Bosons at fillings 1/2, 3/2 and 30 of the lowest Landau level, with V₀ = 1, V₂ = 0.3, V₄ = 0.5 and V₆ = 0.2

Spinless bosons on the infinite plane are confined to the lowest Landau level, with ν particles per flux quantum. A pair with relative angular momentum m costs Vₘ, with V₀ = 1, V₂ = 0.3, V₄ = 0.5 and V₆ = 0.2, and all others zero. We bound e, the least energy per particle, in this projected model.

Bounds are rounded outwards: lower ones down, and upper ones (the trial states' energies) up. Gaps and percentages come from the printed numbers.

The guiding centres Rⱼ have a structure factor s = ⟨|Σⱼ exp(ik·Rⱼ)|²⟩/N ≥ 0, averaged over angles and without the mean density's peak. Write x = k² and [f] = ∫s f exp(−x/2) dx. A particle has on average aₘ = 2ν − 2(−1)ᵐ + [Lₘ] ≥ 0 partners of relative angular momentum m, with Laguerre's Lₘ(x). The statistics make aₘ = 0 for odd m. With U = L₀ + 0.3L₂ + 0.5L₄ + 0.2L₆ = 2 − (19/5)x + (63/20)x² − x³ + (7/48)x⁴ − (1/100)x⁵ + (1/3600)x⁶, e = ½ΣVₘaₘ = 2ν − 2 + [U]/2. Since s ≥ 0, any W ≤ U has [W] ≤ [U]. A certificate is a W whose moment the constraints bound from below. Interval arithmetic proves each inequality for all x > 0.

ν = 1/2.
W = 0.31L₀ − 0.43L₁ − 0.18L₃ + 0.38L₄ − 0.06L₅ + 0.17L₆ = 0.19 − 1.27x + 3.69x²/2 − 4.14x³/6 + 2.63x⁴/24 − 0.96x⁵/120 + 0.17x⁶/720 ≤ U

x | 0.5 | 1 | 2.1 | 4 | 6.7 | 10 | 14.9
U | 0.771 | 0.486 | 1.102 | 1.431 | 1.166 | 15.11 | 220
W | −0.063 | 0.177 | 1.094 | 1.298 | 1.148 | 13.93 | 218

So [W] = 3.06 − 0.38ν + 0.31a₀ + 0.38a₄ + 0.17a₆, and e ≥ −1 + 1.435 = 0.435.

ν = 3/2.
W = −0.02L₁ − 0.41L₃ + 0.04L₄ − 0.27L₅ = −0.66 + 2.44x − 3.69x²/2 + 2.95x³/6 − 1.31x⁴/24 + 0.27x⁵/120 ≤ U

x | 0.5 | 1 | 2 | 4 | 6.7 | 10 | 14.5
U | 0.771 | 0.486 | 1.031 | 1.431 | 1.166 | 15.11 | 179
W | 0.157 | 0.374 | −0.028 | −0.623 | 1.127 | 10.07 | 175

So [W] = 1.48 + 1.32ν + 0.04a₄, and e ≥ 1 + 1.73 = 2.73.

ν = 30.
W = 0.1L₁ − 0.4L₃ − 0.3L₅ = −0.6 + 2.6x − 4.2x²/2 + 3.4x³/6 − 1.5x⁴/24 + 0.3x⁵/120 ≤ U

x | 0.5 | 1 | 2 | 4 | 6.8 | 10 | 14.9
U | 0.771 | 0.486 | 1.031 | 1.431 | 1.266 | 15.11 | 220
W | 0.242 | 0.407 | −0.187 | −0.973 | 0.869 | 7.067 | 202

So [W] = 1.2 + 1.2ν, and e ≥ 58 + 18.6 = 76.6.

From above, a condensate with one vortex in each cell of area 2π has e = νΣU(G²) exp(−G²/2), over all reciprocal vectors. The triangular lattice's first shells, of six each, have G² = 4π/√3 times 1, 3 and 4, where U = 1.898, 4515 and 41640. The table sums all shells, unrounded. Laughlin's 1/p state has aₘ = 0 for m < p, so its energy is at most the largest that the constraints then allow.

State | ν = 1/2 | ν = 3/2 | ν = 30
triangular vortex lattice | 1.47 | 4.41 | 88.10
square vortex lattice | 1.46 | 4.38 | 87.50
Laughlin fluid | 1.54 (1/2) | – | –
domains of Laughlin's 1/2 and a vortex lattice | – | 4.87 (lattice at ν = 7/4) | –

Optimized lower bounds follow, first from the pair constraints up to a given m, and last with one group of them left out.

Constraints | ν = 1/2 | ν = 3/2 | ν = 30 | Time
m ≤ 6 | 0.44 | 2.77 | 79.93 | 0.03 s
m ≤ 7 | 0.44 | 2.77 | 79.93 | 0.03 s
m ≤ 11 | 0.51 | 3.30 | 85.78 | 0.06 s
m ≤ 15 | 0.52 | 3.32 | 85.79 | 0.06 s
m ≤ 19 | 0.52 | 3.32 | 85.80 | 0.09 s
m ≤ 19 without the statistics' zeros | 0 | 0.99 | 57.99 | –
m ≤ 19 without aₘ ≥ 0 | 0.33 | 3.22 | 85.54 | –

With gaps relative to the best trial energy:
At ν = 1/2, 0.52 ≤ e ≤ 1.46 (64%).
At ν = 3/2, 3.32 ≤ e ≤ 4.38 (24%).
At ν = 30, 85.80 ≤ e ≤ 87.50 (1.9%).

The first amplitudes at the relaxations' optima are uncertified, and 0 means under 0.0005.

m | 0 | 2 | 4 | 6
ν = 1/2: aₘ with pair constraints | 0 | 3.52 | 0 | 0
in the best trial state | 1.18 | 2.83 | 1.13 | 1.62
ν = 3/2: aₘ with pair constraints | 2.95 | 9.37 | 0 | 4.50
in the best trial state | 3.54 | 8.48 | 3.38 | 4.86
ν = 30: aₘ with pair constraints | 95.64 | 159.94 | 0 | 139.91
in the best trial state | 70.82 | 169.59 | 67.68 | 97.25